Zero-point energy of ³¹P¹⁶O from local energies

The ²Π state of ³¹P¹⁶O, not rotating and with electron spin ignored, is modelled in cm⁻¹ on the whole line by

H = −6.393 d²/dx² + V, V = 58700y² − 1000y³ + 1000y⁴, y = 1 − e⁻ˣ < 1.

Here x = 2(r − 1.489) for a bond length r in Å, and the reduced mass 10.548 u gives the kinetic coefficient K = 6.393. V was fitted to CCSD(T)/def2-TZVPP energies from 1.30 to 1.76 Å (rms error 6 cm⁻¹ about its unrounded minimum) and made to keep a single well outside that range; the rounded numbers define H.

Enclose the lowest eigenvalue E₀, and test the spectroscopic formulas for ³¹P¹⁶O against it. All claims are about this model, not about experiment.

Bounds, including any figure marked "at least", are rounded outwards (lower ones down, upper ones up). Slacks and percentages come from the printed numbers.

Expanding, V = 58700(x² − 1.017x³ + 0.6259x⁴ + …). Perturbation theory then gives levels Y₀₀ + ωₑ(v + ½) − ωₑxₑ(v + ½)², with ωₑ = 2√(6.393·58700) = 1225.184231, ωₑxₑ = 6.396479 and Dunham's constant Y₀₀ = 0.054049.

A Morse curve D(y − η)² has levels (2v + 1)√(KD)(1 − η) − K(v + ½)². With D = 58455 and η = 2.2×10⁻⁵, V minus that curve is about −2.829×10⁻⁵ + 2.572y + 245y² − 1000y³ + 1000y⁴, which is at least −0.01 (lowest at y = −0.005). So

E₀ ≥ √(6.393·58455)·0.999978 − 6.393/4 − 0.01 ≥ 609.6.

For A = d/dx + W(y), H = K A†A + U with U = V − KW² + K(1 − y)dW/dy, so E₀ ≥ min U. A linear W repeats the Morse comparison. A term wy² in W would cancel the −1000y³ at w ≈ −0.816, and keeps U bounded below for |w| < √(1000/6.393) = 12.5. Take

W = −0.50851 + 95.835y − 0.815y²,
U ≈ 611.02 + 0.007107y − 10.41y² − 1.343y³ + 995.8y⁴.

U has minima 610.9928 at y = −0.072 and 610.9928 at y = 0.073, so E₀ ≥ 610.992. That removes 96% of the Morse bound's slack. It is still 0.055 under the best upper bound below, 611.046715. In an uncertified grid solution the discarded K⟨A†A⟩ accounts for 1.3×10⁻⁵ cm⁻¹, and the rest is the mean of U above the bound.

From above, take φ = exp(−95.39x − 95.9e⁻ˣ). Integrating by parts, 191.8⟨yⁿ⁺¹⟩ = (1.02 − n)⟨yⁿ⟩ + n⟨yⁿ⁻¹⟩, so ⟨y⟩ = 0.005318, ⟨y²⟩ = 0.00521431888, ⟨y³⟩ = 2.8812×10⁻⁵ and ⟨y⁴⟩ = 8.1261×10⁻⁵. The kinetic energy is 6.393·95.39/2, and

E₀ ≤ ⟨H⟩ ≈ 304.914135 + 306.080518 − 0.028812 + 0.081261, at most 611.04711.

The local energy Hφ/φ ≈ 611.43 + 12.26y − 95.21y² − 1000y³ + 1000y⁴ has variance σ² = 1.1332. Also V ≥ 58400y², which puts E₁ above 1818. Temple's inequality, E₀ ≥ ⟨H⟩ − σ²/(E₁ − ⟨H⟩), then lowers ⟨H⟩ by 1.1332/(1818 − 611.04711) ≈ 0.000939, to E₀ ≥ 611.04616.

Now multiply φ by a polynomial F(y). Any positive ψ gives Barta's bound E₀ ≥ min Hψ/ψ, which is the factorization with W = −ψ′/ψ; a linear program chooses F for it. Temple's bound uses the F of lowest energy (Ritz's). Each slack is the distance below 611.046715, relative to the anharmonic shift |E₀ − ωₑ/2| = 1.55.

degree ≤ | Barta | slack | Temple | slack | Ritz (upper) | time
0 | 457.8 | 9890% | 611.04616 | 0.036% | 611.04711 | 300 ms
2 | 528.4 | 5330% | 611.04613 | 0.038% | 611.04699 | 400 ms
4 | none better | – | 611.046714 | 6.5×10⁻⁵% | 611.046715 | 500 ms
6 | none better | – | 611.046714 | 6.5×10⁻⁵% | 611.046715 | 900 ms
8 | none better | – | 611.046714 | 6.5×10⁻⁵% | 611.046715 | 1.8 s

As x → ∞ (y → 1) the local energy tends to V(1) − Kp² = 58700 − 6.393·95.39² = 528.4813247 for every F that is positive at y = 1, because φ decays faster than the true state. No Barta bound of this form can pass that value.

No Barta bound in the table passes Temple's for φ alone. For ³¹P¹⁶O the best enclosure is 611.046714 ≤ E₀ ≤ 611.046715 cm⁻¹. Hence ωₑ/2 = 612.59 is too high by at least 1.5, ωₑ/2 − ωₑxₑ/4 = 610.9930 is too low by at least 0.053 and ωₑ/2 − ωₑxₑ/4 + Y₀₀ = 611.047045 is too high by at least 0.00032.

Gaps and ratios use the printed bounds unless stated. Intermediate decimals and uncertified values are each rounded from full precision. The final lower bound is the table's at degree 4, and the worked certificates are lower rungs.